First hole band in a continuum model of twisted bilayer WSe₂ at 1.5°

Take a moiré period of 12.7 nm and a mass of 0.43 mₑ, rounded so that a wave p = (h, j), in reciprocal vectors 60° apart, costs 29|p|² = 29(h² + hj + j²) meV. Summing over g = (1, 0), (−1, 1), (0, −1), and with illustrative couplings, one valley's holes see −30 Σ cos(g·r + 90°) in layer 1 and −30 Σ cos(g·r − 90°) in layer 2. Tunnelling out of layer 2 multiplies by −13 Σ exp(iq·r), over q = (−1/3, −1/3), (2/3, −1/3), (−1/3, 2/3). Bloch vector k has p = k + G + K in layer 1 and k + G − K in layer 2, with K = (1/3, 1/3). G is any reciprocal vector. With bands E₁(k) ≤ E₂(k) ≤ …, bound the first one's width W and the gap Δ = min E₂ − max E₁, and test whether the band is topological.

Bounds not marked as approximate are rounded outwards (lower ones down, upper ones up), scaled squared distances up and margins down. Percentages and bounds on W and Δ come from the printed numbers.

The potential is at least −78 and the tunnelling at most 39 in norm, so H ≥ 29|p|² − 117. Using that on the waves beyond a cutoff, in the Schur complement, gives a lower matrix to set against Ritz's. At Γ and ±K, combine each wave with its turns by 120°, which takes (1, 0) to (−1, 1), and by 240°, weighted by 1, ωᵐ and ω²ᵐ, with ω = exp(2πi/3). H conserves this rotation index m, and the waves with |p|² ≤ 1/3 give these small matrices:

k | m | layer: diagonal entry | size of coupling | lowest level ≤ | with more waves
Γ | 0 | 1: 29/3 − 30 cos 90° = 29/3; 2: 29/3 − 30 cos 90° = 29/3 | 26 | −16.333 | [−22.211, −22.210]
Γ | 1 | 1: 29/3 − 30 cos 210° ≈ 35.6474; 2: 29/3 − 30 cos 210° ≈ 35.6474 | 13 | 22.648 | [−11.971, −11.970]
Γ | 2 | 1: 29/3 − 30 cos 330° ≈ −16.314; 2: 29/3 − 30 cos 330° ≈ −16.314 | 13 | −29.314 | [−38.071, −38.070]
K | 0 | 1: 29/3 − 30 cos 90° = 29/3; 2: 0 | 13√3 | −18.196 | [−37.502, −37.501]
K | 1 | 1: 29/3 − 30 cos 330° ≈ −16.314 | – | −16.314 | [−36.180, −36.179]
K | 2 | 1: 29/3 − 30 cos 210° ≈ 35.6474 | – | 35.648 | [−9.469, −9.468]

Inversion with the layers swapped gives −K the levels of K, with the same m. In the whole zone |k| ≤ 1/√3, and one lower matrix serves for all levels below −33 if the omitted waves lie higher:

waves | omitted waves at least | upper − lower for E₁ and E₂ at the corners
24 | 29(√(13/3) − 1/√3)² − 117 ≈ −51 | no bound
42 | 29(√(19/3) − 1/√3)² − 117 ≈ −8 | up to about 4.3
72 | 29(√(31/3) − 1/√3)² − 117 ≈ 85 | up to about 0.035
108 | 29(√(49/3) − 1/√3)² − 117 ≈ 231 | up to about 0.00031

The symmetry k → −k, the rotations and a mirror with complex conjugation leave 1/12 of the zone, a triangle with corners Γ = (0, 0), M = (1/2, 0) and K = (1/3, 1/3). Cut it into cells, and let μ ≤ E₁ be the lower matrix's least eigenvalue. For any point c, μ − 29|k − c|² is concave in k, so its least value at the corners bounds the whole cell. With rounded entries, four triangles give E₁ ≥ −38.559:

corners | μ there | c | 29 × squared distance to c | least difference
Γ, (1/4, 0), (1/12, 1/12) | −38.071, −37.989, −38.054 | (0.12, 0) | 0.418, 0.491, 0.152 | −38.489
(1/12, 1/12), (1/4, 0), (1/6, 1/6) | −38.054, −37.989, −37.943 | (0.16, 0.08) | 0.164, 0.212, 0.236 | −38.218
(1/6, 1/6), M, K | −37.943, −37.718, −37.502 | (0.32, 0.15) | 0.616, 0.810, 1.051 | −38.559
(1/4, 0), M, (1/6, 1/6) | −37.989, −37.718, −37.943 | (0.32, 0.08) | 0.491, 0.708, 0.515 | −38.480

From above, freeze each cell's lowest state at its centre. Its energy is convex in k, so the corners prove E₁ ≤ −36.624, as the two worst cells each keep the better bound that the same test gave on a larger cell, from which they were cut:

corners | frozen state's energy there | bound kept from a larger cell
Γ, (1/4, 0), (1/6, 1/6) | −37.250, −37.742, −37.521 | –
(1/6, 1/6), (1/3, 1/12), K | −37.500, −37.563, −36.530 | −36.624 on (1/6, 1/6), M, K
(1/4, 0), M, (1/6, 1/6) | −37.746, −36.788, −37.501 | –
(1/3, 1/12), M, K | −37.516, −37.283, −36.600 | −36.624 on (1/6, 1/6), M, K

E₂ is bounded from below like E₁, after adding to the lower matrix a large multiple of the projector on the centre's lowest state, which has rank one. Conversely, E₁ ≤ −38.07036 at Γ, E₁ ≥ −37.50160 at K and E₂ ≤ −36.17959 at K, so Δ ≤ 1.32201 and W ≥ 0.56876. The slack is the distance to that, as a share of it. Now bisect the worst cell repeatedly, each half keeping its parent's bound if that is better. Here the corner values and distances aren't rounded.

triangles, at most | min E₁ ≥ | max E₁ ≤ | min E₂ ≥ | W ≤ | slack | time
4 | −38.547 | −36.624 | −36.837 | 1.923 | 238% | 0.3 s
16 | −38.130 | −37.431 | −36.205 | 0.699 | 23% | 1.3 s
64 | −38.0727 | −37.5011 | −36.1798 | 0.5716 | 0.50% | 5.7 s
256 | −38.07039 | −37.50117 | −36.17971 | 0.56922 | 0.081% | 14 s

So 0.56876 ≤ W ≤ 0.56922 and 1.32146 ≤ Δ ≤ 1.32201 meV. The band is isolated, with Δ/W ≥ 2.3, and has m = 2, 0 and 0 at Γ, K and −K. Up to sign, their sum is the Chern number modulo 3, so it isn't zero.

As the bias (half of which is added to layer 1, and half taken from the last layer) varies from its 0 meV, these are the lowest state's m and the least margin by which it lies below the next:

bias | Γ | K | −K
0 | 2, by 4.0 | 0, by 1.3 | 0, by 1.3
5 | 2, by 6.2 | 0, by 5.9 | 1, by 3.1
15 | 2, by 14 | 0, by 15 | 1, by 11
40 | 2, by 25 | 0, by 33 | 1, by 23
80 | 2, by 29 | 0, by 37 | 1, by 28

So bands 1 and 2 touch at −K between 0 and 5.